3 + 7 unequal charges on the sphere S² with the Yukawa repulsion exp(−2r)/r

10 classical particles lie on the unit sphere in ℝ³: 3 of kind A with charge q = 1 and 7 of kind B with charge q = 4. A pair at chord distance r has the energy qq′ times exp(−2r)/r. Enclose the lowest total energy E₀.

Bounds are rounded outwards (lower ones down, upper ones up). Unless stated otherwise, gaps come from the printed bounds.

Write exp(−2r)/r as f(t), with t = x·y = 1 − r²/2. The zonal polynomials of S² are P₁ = t, P₂ = (3t² − 1)/2, P₃ = (5t³ − 3t)/2, P₄ = (35t⁴ − 30t² + 3)/8, … By the addition theorem, Σ_ij z_i z_j P_k(t_ij) ≥ 0 for any weights z.

First take z = q. Then any h = Σ c_k P_k ≤ f with c₁, c₂, … ≥ 0 gives E₀ ≥ [961c₀ − 115h(1)]/2, as Σq = 31 and Σq² = 115. That is the Delsarte–Yudin problem for M = 961/115 ≈ 8.357 equal particles. If their low multipoles vanished, a particle's partners would have Σ t^j = M⟨t^j⟩ − 1, with the uniform average ⟨t^j⟩, that is −1, 1.7855, −1, 0.6713, … The best h of degree m touches f at the nodes t of their Gauss or Radau rule, with weights w, and proves 57.5 Σ w f. The table uses the unrounded t and w.
m | t (w) | f(t) | lower bound
1 | −0.136 (7.36) | 0.03255 | 13.77
2 | −1 (1.7), 0.124 (5.66) | 0.009158, 0.05348 | 18.29
3 | −0.712 (2.96), 0.253 (4.39) | 0.01335, 0.07101 | 20.205

A single h touches f at the same t for all pairs, whatever their charges. Instead give pairs of the kinds a and b their own h_ab = c_ab + Σ G_k[a, b] P_k ≤ f. If the matrices G_k are positive semidefinite, each multipole term T_k = ½ Σ_ij q_i q_j G_k[a_i, a_j] P_k(t_ij) is nonnegative, and E is a constant plus Σ_pairs qq′(f − h_ab) + Σ T_k. A certificate of degree 4, checked in interval arithmetic, is
h_AA = 0.112347 + 0.25191 P₁ + 0.24135 P₂ + 0.18159 P₃ + 0.08896 P₄
h_AB = 0.098656 + 0.17894 P₁ + 0.13884 P₂ + 0.07066 P₃ + 0.01653 P₄
h_BB = 0.079687 + 0.12711 P₁ + 0.07987 P₂ + 0.0275 P₃ + 0.00308 P₄
The G_k pass an exact positivity test, with determinants 7.6×10⁻⁷, 7.9×10⁻⁸, 8.9×10⁻⁷, 7.6×10⁻⁷. The constant is qq′c_ab for each pair, less ½q² Σ_k G_k[a, a] for each particle:
E₀ ≥ 3 × 0.112347 + 84 × 0.098656 + 336 × 0.079687 − 1.5 × 0.76381 − 56 × 0.23756 = 20.949902.

Semidefinite programs give the best certificates. The middle columns are the dual optimum's nearest shell with at least 0.05 partners, as t (partners), and are uncertified.
degree | A around A | A around B | B around B | lower bound | seconds
1 | 0.05 (2) | −0.051 (3) | −0.158 (6) | 13.84 | 0.07
2 | 0.395 (2) | 0.254 (2.19) | 0.086 (4.68) | 18.51 | 0.1
4 | 0.714 (0.64) | 0.47 (1.55) | 0.19 (3.78) | 20.951 | 0.2
5 | 0.712 (0.5) | 0.476 (1.56) | 0.188 (3.79) | 20.962 | 0.2
9 | −0.199 (0.54) | 0.479 (1.66) | 0.201 (3.55) | 21.0290 | 0.3
16 | −0.257 (0.8) | 0.478 (1.67) | 0.202 (3.54) | 21.0295 | 0.8

The best of 800 numerical descents (point group C3v) has its nearest pairs in these ranges (up to four in a row).
pairs | t (partners) | energy of all such pairs
A around A | −0.25 (2) | 0.0800
A around B | 0.53 (0.86), 0.41 to 0.39 (0.86), −0.61 (0.86), −0.81 (0.43) | 6.4949
B around B | 0.22 to 0.2 (3.43), −0.44 (0.86), −0.68 (0.86), −0.85 (0.86) | 14.5320
So 21.0295 ≤ E₀ ≤ 21.1069. Relative to the upper bound, the gap is 4.3% with a single h of degree 3, and with matrices 34% at degree 1, 12% at 2, 0.74% at 4, 0.69% at 5, 0.37% at 9 and 0.37% at 16.

From unrounded values, the last gap comes from f − h on AB pairs (49%), T₆ (23%), T₇ (10%), T₃ (4%) and other terms, each no larger (14% in all). In the degree-16 certificate, the top eigenvectors of G₁, G₂, …, times the charges, weight a B 2.78, 2.24, 1.52, 0.68, −0.16, −1.12 times as much as an A, against the charge ratio 4.